Which operators carry a lower bound: four empty orbitals and two lone pairs of the molecule [NH2][Na]

The molecule H₂NNa (SMILES [NH2][Na]). Its heavy atoms lie in the xy plane. We keep 4 electrons in 6 localized RHF/6-31G* orbitals, and freeze the other 16. Filled in the mean field: 1 = sp(N), 2 = p(N). Empty: 3 = sp(Na), 4 = pz(Na), 5 = p(Na), 6 = sp′(Na).

Let a_p and b_p remove an up and a down electron from orbital p, and E_pq = a_p†a_q + b_p†b_q. Then H = Σ h_pq E_pq + ½ Σ (pq|rs) (E_pq E_rs − δ_qr E_ps) is defined by these rounded integrals, with h_pq = h_qp and (pq|rs) = (qp|rs) = (rs|pq). Any others are set to zero. That can drop small repulsion integrals. With that and the rounding, this H is only a model of the active space. Energies are in millihartree.
h11 = −2217, h22 = −1830, h33 = −614, h44 = −603, h55 = −666, h66 = −814, h12 = −19, h13 = 123, h15 = 60, h16 = 235, h23 = −124, h25 = 251, h26 = −58, h35 = 24, h36 = −140, h56 = 5
(11|11) = 699, (11|22) = 542, (11|33) = 168, (11|44) = 175, (11|55) = 200, (11|66) = 276, (22|22) = 564, (22|33) = 154, (22|44) = 164, (22|55) = 194, (22|66) = 249, (33|33) = 226, (33|44) = 169, (33|55) = 168, (33|66) = 155, (44|44) = 173, (44|55) = 153, (44|66) = 160, (55|55) = 174, (55|66) = 165, (66|66) = 193
(12|12) = 72, (13|13) = 7, (15|15) = 7, (16|16) = 34, (23|23) = 7, (25|25) = 27, (26|26) = 12, (34|34) = 25, (35|35) = 24, (36|36) = 11, (45|45) = 10, (46|46) = 21, (56|56) = 20
(11|12) = 8, (11|13) = −52, (11|15) = −25, (11|16) = −99, (11|23) = 42, (11|25) = −88, (11|26) = 20, (11|35) = −5, (11|36) = 45, (11|56) = 5, (22|12) = 11, (22|13) = −36, (22|15) = −23, (22|16) = −69, (22|23) = 46, (22|25) = −92, (22|26) = 20, (22|35) = −13, (22|36) = 34, (22|56) = −9, (33|12) = −8, (33|13) = 4, (33|23) = −6, (33|26) = −4, (44|12) = −6, (44|26) = −5, (44|36) = 14, (55|25) = −4, (55|26) = −4, (55|35) = −5, (55|36) = 15, (66|12) = −5, (66|13) = −10, (66|16) = −12, (66|23) = 9, (66|25) = −16, (66|36) = 21
(12|13) = 6, (12|15) = −16, (12|25) = −11, (12|35) = 5, (12|56) = 13, (13|16) = 14, (13|23) = −5, (13|25) = 9, (13|26) = −4, (14|34) = 4, (14|46) = 5, (15|16) = 6, (15|25) = 6, (16|23) = −10, (16|25) = 20, (16|26) = −7, (23|25) = −12, (23|26) = 5, (24|34) = −4, (24|46) = −4, (25|26) = −9, (25|36) = −4, (26|56) = 7, (34|46) = 13, (35|56) = 13

E₀ is the lowest energy of this finite-basis H for 4 electrons with total spin 0. ⟨H⟩ is linear in the moments γ_pq = ⟨E_pq⟩ and Γ(pq|rs) = ⟨E_pq E_rs⟩ − δ_qr γ_ps, the spin-free one- and two-electron reduced density matrices (RDMs). As H is real, we can take the state to be real, with γ_pq = γ_qp and Γ(pq|rs) = Γ(rs|pq) = Γ(qp|sr). Minimizing ⟨H⟩ over all values of the moments that meet a chosen set of necessary conditions is a semidefinite program, and gives a lower bound (the variational 2-RDM method, or bootstrap).

Our operators are the excitations E_pq, the triplet excitations M_pq = √6 b_p†a_q, the singlet pairs S_pq = b_q a_p + b_p a_q, the triplet pairs T_pq = √6 a_q a_p, the hole pairs S† and T†, and c_p = √2 a_p and c†. The square roots only clear fractions. Averaging a state over all directions of its spin leaves γ and Γ unchanged, so we always do so, for trial states too. Then γ and Γ determine the averages of our operators' products. Normal ordering gives
⟨E_pq†E_rs⟩ = δ_pr γ_qs + Γ(qp|rs)

The N-representability conditions that we impose are:
- Sum rules, two for the number of electrons and one for the total spin: R = Σ γ_pp − 4, R_pq = Σ_r Γ(pq|rr) − 3γ_pq and V_pq = Σ_r Γ(pr|rq) are zero.
- Box bounds: 0 ≤ γ_pp ≤ 2, 0 ≤ Γ(pp|qq) ≤ 4, and any other γ is within ±1 and Γ within ±2.
- ⟨A†A⟩ ≥ 0 for each single operator A above.
- The square O†O has ⟨O†O⟩ ≥ 0 for every real combination O of the operators in a chosen basis, so that their moment matrix ⟨A†B⟩ is positive semidefinite. It has a block for each type of operator, and the constant 1 counts as type E. Complete blocks give the P (S, T), Q (S†, T†) and G (E, M) conditions.

This H is small enough to diagonalize, so we do that first. To make a trial state, we take the main kets of the exact lowest state, and optimize and round their amplitudes. This trial state, which we don't normalize, gives an upper bound. In its kets, pq creates the singlet pair a_p†b_q† + a_q†b_p†, and pp creates a_p†b_p†.
ψ = 1000|11 22⟩ − 51|11 55⟩ + 50|11 25⟩ − 36|11 23⟩ − 29|22 66⟩ − 28|16 25⟩ + 27|11 35⟩ − 22|11 26⟩ + 20|11 56⟩ − 19|11 66⟩ − 15|11 33⟩ − 15|13 25⟩ − 14|22 36⟩ + 13|16 22⟩ − 12|11 36⟩ + 11|13 22⟩ − 10|12 66⟩ − 9|12 33⟩ + 9|16 23⟩ + 8|16 55⟩ − 7|12 36⟩ + 7|12 55⟩ − 7|22 33⟩ − 6|22 56⟩ + 5|13 55⟩ + 5|25 66⟩ − 4|16 35⟩ − 4|22 55⟩ + 3|15 22⟩ + 3|15 33⟩ + 3|15 66⟩ + 3|25 36⟩ − 2|13 56⟩ − 2|23 66⟩ + 2|25 33⟩ − |26 55⟩
Its energy is U ≈ −4815.194, and its correlation energy, counted from its first ket, is 8.2. The orbitals hold 1.99, 1.97, 0.01, 0.00, 0.02 and 0.01 electrons. By the gap we mean U minus the lower bound, and by a gain or loss a rise or fall of the lower bound. We also use E₀ to judge our progress and decide when to stop.

We start with all 157 operators in the basis. The bound is then −4815.257, and the gap is 0.063. Adding the T1 and T2 conditions as well, ⟨O†O + OO†⟩ ≥ 0 for every cubic O, would leave 0.037. The question is which of our operators the bound needs, if we let the gap grow to a limit of about 1.1. Choices are made before rounding, and ties or very near ties are broken arbitrarily. Gains, losses and computed bounds follow from the rounded gaps, so a very small gain or loss shows as zero. Moments, matrix entries, weights and other diagnostics are each rounded from unrounded values, so they can disagree in the last digits, or show as zero when small. Numbers are computed in floating point unless they are called proved. Proved bounds are rounded outwards, and the windows between them come from the printed numbers, as do percentages. By the minimizer we mean the optimal moments, taken near their analytic centre if they aren't unique.

Leaving aside the smallest blocks:
block | operators | gap without it | gap with no other block
E | 37 | 7.91 | 24.66
M | 36 | 0.073 | 26.01
S | 21 | 0.200 | 2040
S† | 21 | 0.238 | 2066
T | 15 | 0.067 | 5335
T† | 15 | 0.063 | 5341

The dual solution is a certificate: it writes ⟨H⟩ as the bound plus nonnegative terms, such as weighted squares. A term's slack is its value in ψ, so the slacks add up to the gap and show where the bound, or ψ, falls short. In a tight certificate, an operator's square can therefore have a large weight only if the operator nearly annihilates ψ. A certificate's split into squares isn't unique, so squares that we quote in different places can come from different splits.

These are some of the certificate's main squares:
weight | operator | slack
194 | E16 − 0.18 E22 − 0.16 E66 + 0.62 + … | 0.011
188 | S56 + 0.23 S26 − 0.09 S23 + 0.07 S15 + … | 0.003
177 | S35 + 0.12 S23 − 0.11 S25 + 0.07 S13 + … | 0.002
98 | S55 + 0.32 S25 + 0.07 S33 + 0.07 S15 + … | 0.001
60 | M66 + 0.83 M11 + 0.81 M22 + 0.79 M55 + … | 0.001
58 | E25 + 0.45 E63 − 0.4 E23 + 0.5 + … | 0.008
Since E16 puts an electron into the nearly full sp(N), it nearly annihilates ψ, and its square averages to only 0.011 there.
Since S56 takes an electron from the nearly empty sp′(Na), it nearly annihilates ψ, and its square averages to only 0.0035 there.

Losses from leaving out sum rules instead: the R_pp → 0.000; the other R_pq → 0.000; the spin rules → 0.006; all but R → 0.080.

We first remove the whole of blocks T, T†, c and c†, which leaves a gap of 0.067. We then try removing each operator in turn, and drop E14, E24, E34, E41, E42, E43, E44, E45, E46, E54, E64, M14, M24, M34, M36, M41, M42, M43, M44, M45, M46, M54, M64, S14, S24, S34, S45, S46, S14†, S24†, S26†, S34†, S44†, S45† and S46†, which add little. That leaves a gap of 0.072. From here we remove one operator at a time. Removing an operator is like adding an infinite ε to its diagonal entry in the moment matrix. As ε grows, the bound falls at the rate Z, the operator's diagonal entry in the certificate's Gram matrix. But Z shrinks as other operators take over, at first over the range r = −Z/(dZ/dε). So Zr is a rough guide to the loss. It is usually too low, and far too low if the others can't take over fully. One extra solve gives Z and r for every operator, from the interior-point solver's Hessian on the central path at a barrier weight of gap/200. The first time, we try every removal by solving again. After that we try the four with the least Zr, five at random, and those that lost least when last tried. We take the one that loses least, and the tables show it with a random sample of the others that we tried.

Next we remove these, with the gap after each: E53 → 0.073; S15 → 0.073; M53 → 0.075; E33 → 0.077; S56† → 0.078.

With 75 operators left, the gap is 0.078. We try 14 removals, and show 8.
operator | Z | r | Zr | loss
E23 | 18 | 0.0011 | 0.020 | 0.339
E63 | 4.0 | 0.00042 | 0.002 | 0.006
M26 | 8.6 | 0.00053 | 0.005 | 0.030
M35 | 2.6 | 0.0039 | 0.010 | 0.023
M56 | 2.4 | 0.0015 | 0.004 | 0.006
M66 | 7.0 | 0.00052 | 0.004 | 0.012
S13 | 2.3 | 0.00053 | 0.001 | 16.01
S15† | 0.76 | 0.0022 | 0.002 | 0.003
We remove S15†, which puts a singlet pair into sp(N) and p(Na).

With 74 operators left, the gap is 0.081. We try 10 removals, and show 6.
operator | Z | r | Zr | loss
E26 | 46 | 0.0013 | 0.060 | 0.233
M13 | 77 | 0.0012 | 0.092 | 0.082
M35 | 3.0 | 0.0053 | 0.016 | 0.030
S13 | 2.2 | 0.00055 | 0.001 | 16.01
S23 | 1.2 | 0.00048 | 0.001 | 16.00
S23† | 0.21 | 0.011 | 0.002 | 0.003
We remove S23†, which puts a singlet pair into p(N) and sp(Na).

With 73 operators left, the gap is 0.084. We try 15 removals, and show 7.
operator | Z | r | Zr | loss
E55 | 9.1 | 0.00068 | 0.006 | 0.020
E63 | 4.0 | 0.00039 | 0.002 | 0.006
S13 | 2.3 | 0.00058 | 0.001 | 16.01
S35 | 36 | 0.00019 | 0.007 | 0.039
S12† | 6.9 | 0.00040 | 0.003 | 0.005
S13† | 0.95 | 0.0050 | 0.005 | 0.009
S16† | 2.7 | 0.0054 | 0.015 | 0.025
We remove S12†, which puts a singlet pair into sp(N) and p(N).

Next we remove E63, which leaves a gap of 0.095.

With 71 operators left, the gap is 0.095. We try 24 removals, and show 9.
operator | Z | r | Zr | loss
E15 | 112 | 0.0090 | 1.0 | 0.518
E21 | 2.1 | 0.0015 | 0.003 | 0.009
E23 | 16 | 0.0013 | 0.021 | 0.374
E65 | 21 | 0.0026 | 0.055 | 0.043
M13 | 73 | 0.0024 | 0.18 | 0.117
M51 | 0.014 | 1.7 | 0.024 | 0.046
S13† | 1.4 | 0.0056 | 0.008 | 0.015
S33† | 0.0085 | 2.5 | 0.021 | 0.041
S35† | 0.016 | 0.91 | 0.015 | 0.029
We remove E21, which moves an electron from sp(N) to p(N).

Next we remove S13†, which leaves a gap of 0.118.

With 69 operators left, the gap is 0.118. We try 12 removals, and show 6.
operator | Z | r | Zr | loss
E12 | 39 | 0.0015 | 0.059 | 0.054
E56 | 4.9 | 0.0034 | 0.017 | 0.021
M55 | 13 | 0.0011 | 0.014 | 0.039
S33 | 16 | 0.00048 | 0.008 | 100.2
S55 | 11 | 0.00055 | 0.006 | 66.0
S25† | 0.95 | 0.011 | 0.010 | 0.018
We remove S25†, which puts a singlet pair into p(N) and p(Na).

With 68 operators left, the gap is 0.136. We try 24 removals, and show 7.
operator | Z | r | Zr | loss
E55 | 16 | 0.0015 | 0.024 | 0.031
E56 | 4.4 | 0.0033 | 0.015 | 0.021
E66 | 34 | 0.0017 | 0.058 | 0.179
M15 | 83 | 0.0076 | 0.63 | 3.29
M26 | 11 | 0.00064 | 0.007 | 0.064
M52 | 0.089 | 2.7 | 0.24 | 0.196
M65 | 5.1 | 0.0054 | 0.028 | 0.031
We remove E56, which moves an electron from sp′(Na) to p(Na).

Next we remove E55, which leaves a gap of 0.179.

With 66 operators left, the gap is 0.179. We try 12 removals, and show 8.
operator | Z | r | Zr | loss
E22 | 23 | 0.036 | 0.83 | 26.58
E36 | 3.4 | 0.0031 | 0.011 | 0.016
M31 | 0.0066 | 2.2 | 0.015 | 0.031
M65 | 2.2 | 0.0074 | 0.016 | 0.030
S23 | 3.8 | 0.0014 | 0.005 | 16.14
S33 | 13 | 0.00070 | 0.009 | 100.5
S33† | 0.010 | 2.6 | 0.026 | 0.050
S36† | 0.067 | 1.2 | 0.080 | 0.144
We remove E36, which moves an electron from sp′(Na) to sp(Na).

Next we remove M31, which leaves a gap of 0.222.

With 64 operators left, the gap is 0.222. We try 15 removals, and show 6.
operator | Z | r | Zr | loss
E32 | 0.23 | 1.6 | 0.37 | 0.767
M33 | 21 | 0.0035 | 0.074 | 0.334
S13 | 2.0 | 0.0026 | 0.005 | 16.02
S25 | 3.4 | 0.0060 | 0.020 | 0.042
S33 | 14 | 0.0011 | 0.015 | 100.7
S35† | 0.017 | 1.3 | 0.022 | 0.041
We remove S35†, which puts a singlet pair into sp(Na) and p(Na).

Next we remove these, with the gap after each: S25 → 0.299; M61 → 0.351.

With 61 operators left, the gap is 0.351. We try 18 removals, and show 8.
operator | Z | r | Zr | loss
E35 | 3.7 | 0.013 | 0.048 | 0.100
E51 | 0.054 | 1.4 | 0.076 | 0.150
M33 | 22 | 0.0046 | 0.10 | 0.420
M35 | 1.8 | 0.033 | 0.059 | 0.123
M51 | 0.015 | 3.2 | 0.048 | 0.090
S13 | 1.3 | 0.0036 | 0.005 | 16.03
S33 | 20 | 0.0021 | 0.042 | 100.7
S33† | 0.013 | 3.9 | 0.051 | 0.087
We remove S33†, which puts a singlet pair into sp(Na).

Next we remove M51, which leaves a gap of 0.521.

With 59 operators left, the gap is 0.521. We try 15 removals, and show 7.
operator | Z | r | Zr | loss
E12 | 22 | 0.0068 | 0.15 | 0.150
E35 | 3.2 | 0.014 | 0.045 | 0.101
E65 | 7.1 | 0.010 | 0.071 | 0.126
S13 | 1.2 | 0.0066 | 0.008 | 16.02
S23 | 3.9 | 0.0091 | 0.035 | 18.44
S44 | 87 | 0.00061 | 0.053 | 232.0
S16† | 4.1 | 0.014 | 0.057 | 0.109
We remove E35, which moves an electron from p(Na) to sp(Na).
The new minimizer has Γ(35|56) = −0.0031 (0.0001 in ψ; coefficient 26 in ⟨H⟩, counting every term with this moment). For A = E12, B = E65, C = E15 and D = E35,
⟨A†A⟩ = γ22 + Γ(12|21) = 0.0074
⟨A†B⟩ = Γ(12|56) = −0.0094, ⟨B†B⟩ = γ55 + Γ(56|65) = 0.0168
⟨A†C⟩ = γ25 + Γ(12|51) = −0.0022, ⟨B†C⟩ = Γ(15|56) = 0.0042, ⟨C†C⟩ = γ55 + Γ(15|51) = 0.0029
⟨A†D⟩ = Γ(12|53) = −0.0074, ⟨B†D⟩ = Γ(35|56) = −0.0031, ⟨C†D⟩ = Γ(15|53) = 0.0038, ⟨D†D⟩ = γ55 + Γ(35|53) = 0.021
So O = A + 0.7B − 0.6C + 0.5D has ⟨O†O⟩ = −0.0040, against 0.0012 in ψ.

Next we remove E65, which leaves a gap of 0.667.

With 57 operators left, the gap is 0.667. We try 12 removals, and show 8.
operator | Z | r | Zr | loss
1 | 413 | 0.0020 | 0.83 | 2.49
E12 | 6.0 | 0.0065 | 0.039 | 0.086
E66 | 18 | 0.0089 | 0.16 | 0.605
M55 | 11 | 0.0082 | 0.090 | 82.3
M63 | 2.8 | 0.032 | 0.090 | 4.92
S13 | 1.8 | 0.0094 | 0.017 | 16.02
S36† | 0.091 | 1.4 | 0.13 | 0.226
S55† | 0.021 | 4.1 | 0.086 | 0.158
We remove E12, which moves an electron from p(N) to sp(N). That makes E11 matter more: its loss rises from 0.752 to 1.050.
The new minimizer has γ25 = 0.082 (0.086 in ψ; coefficient 502 in ⟨H⟩) and Γ(15|51) = −0.0170 (−0.0144 in ψ; coefficient 7 in ⟨H⟩). For A = E15, B = E12, C = E13 and D = E62,
⟨A†A⟩ = γ55 + Γ(15|51) = 0.0027
⟨A†B⟩ = γ25 + Γ(12|51) = −0.0040, ⟨B†B⟩ = γ22 + Γ(12|21) = 0.0072
⟨A†C⟩ = γ35 + Γ(13|51) = 0.0020, ⟨B†C⟩ = γ23 + Γ(12|31) = 0.0020, ⟨C†C⟩ = γ33 + Γ(13|31) = 0.0051
⟨A†D⟩ = Γ(15|26) = 0.048, ⟨B†D⟩ = Γ(12|26) = −0.015, ⟨C†D⟩ = Γ(13|26) = 0.000, ⟨D†D⟩ = γ22 + Γ(26|62) = 1.96
So O = A + 0.5B − 0.5C − 0.02D has ⟨O†O⟩ = −0.0021, against 0.00061 in ψ.

With 56 operators left, the gap is 0.753. We try 13 removals, and show 7.
operator | Z | r | Zr | loss
E51 | 0.061 | 1.5 | 0.092 | 0.171
M62 | 0.075 | 3.4 | 0.26 | 0.420
S13 | 1.7 | 0.0083 | 0.014 | 16.02
S23 | 3.6 | 0.012 | 0.043 | 18.96
S33 | 35 | 0.0058 | 0.20 | 120.2
S16† | 4.8 | 0.014 | 0.067 | 0.112
S36† | 0.10 | 1.5 | 0.15 | 0.244
We remove S16†, which puts a singlet pair into sp(N) and sp′(Na). That makes the constant matter more: its loss rises from 7.92 to 11.84.

Next we remove E51, which leaves a gap of 1.037.

Every removal that we try now would take the gap past our limit, so we stop. A check of all the removals shows that the cheapest, of M32, would raise it to 1.284. We end with these 54 operators, for which the bound is −4816.231 and the gap is 1.037:
Block E: 1, E11, E13, E15, E16, E22, E23, E25, E26, E31, E32, E52, E61, E62, E66
Block M: all but M14, M24, M31, M34, M36, M41, M42, M43, M44, M45, M46, M51, M53, M54, M61 and M64
Block S: all but S14, S15, S24, S25, S34, S45 and S46
Block S†: S11†, S22†, S36†, S55†, S66†

Losses don't add. Two operators that can stand in for each other lose more together than the sum, and two that need each other lose less. We try a random 40 of the 886 pairs that share an orbital or a block. These are the three that lose most relative to the sum, the two that lose least, and three more at random:
A | B | without A | without B | without both
1 | E26 | 12.66 | 0.731 | 25.62
E11 | E66 | 1.164 | 0.546 | 1.442
E15 | M21 | 1.601 | 109.8 | 192.4
E16 | E61 | 20.02 | 1.612 | 48.2
E26 | M22 | 0.731 | 59.5 | 82.5
M26 | M62 | 14.35 | 0.433 | 57.5
M33 | S23 | 0.468 | 18.95 | 41.2
M35 | M55 | 16.46 | 82.3 | 86.6

The sum-of-squares certificate for the conditions that we chose, rounded to rational numbers and verified in exact arithmetic, proves E₀ ≥ −4816.231. These are some of its main squares:
weight | operator | slack
183 | E16 − 0.37 E11 − 0.3 E22 + 1.28 + … | 0.11
82 | M15 + 0.27 M12 − 0.14 M16 + 0.07 M11 + … | 0.08
63 | M25 + 0.4 M22 − 0.18 M16 + 0.18 M26 + … | 0.06
46 | M11 + 0.71 M66 + 0.51 M33 + 0.35 M22 + … | 0.07
43 | E25 − 0.67 E11 − 0.4 E26 + 1.68 + … | 0.07
27 | M22 + 0.7 M55 + 0.57 M33 − 0.52 M26 + … | 0.04

With the trial state, we have proved −4816.231 ≤ E₀ ≤ −4815.193, a window of 1.038, or 13% of ψ's correlation energy. Our earlier diagonalization gave E₀ ≈ −4815.230, so the lower bound is off by 1.001 and the upper by 0.037.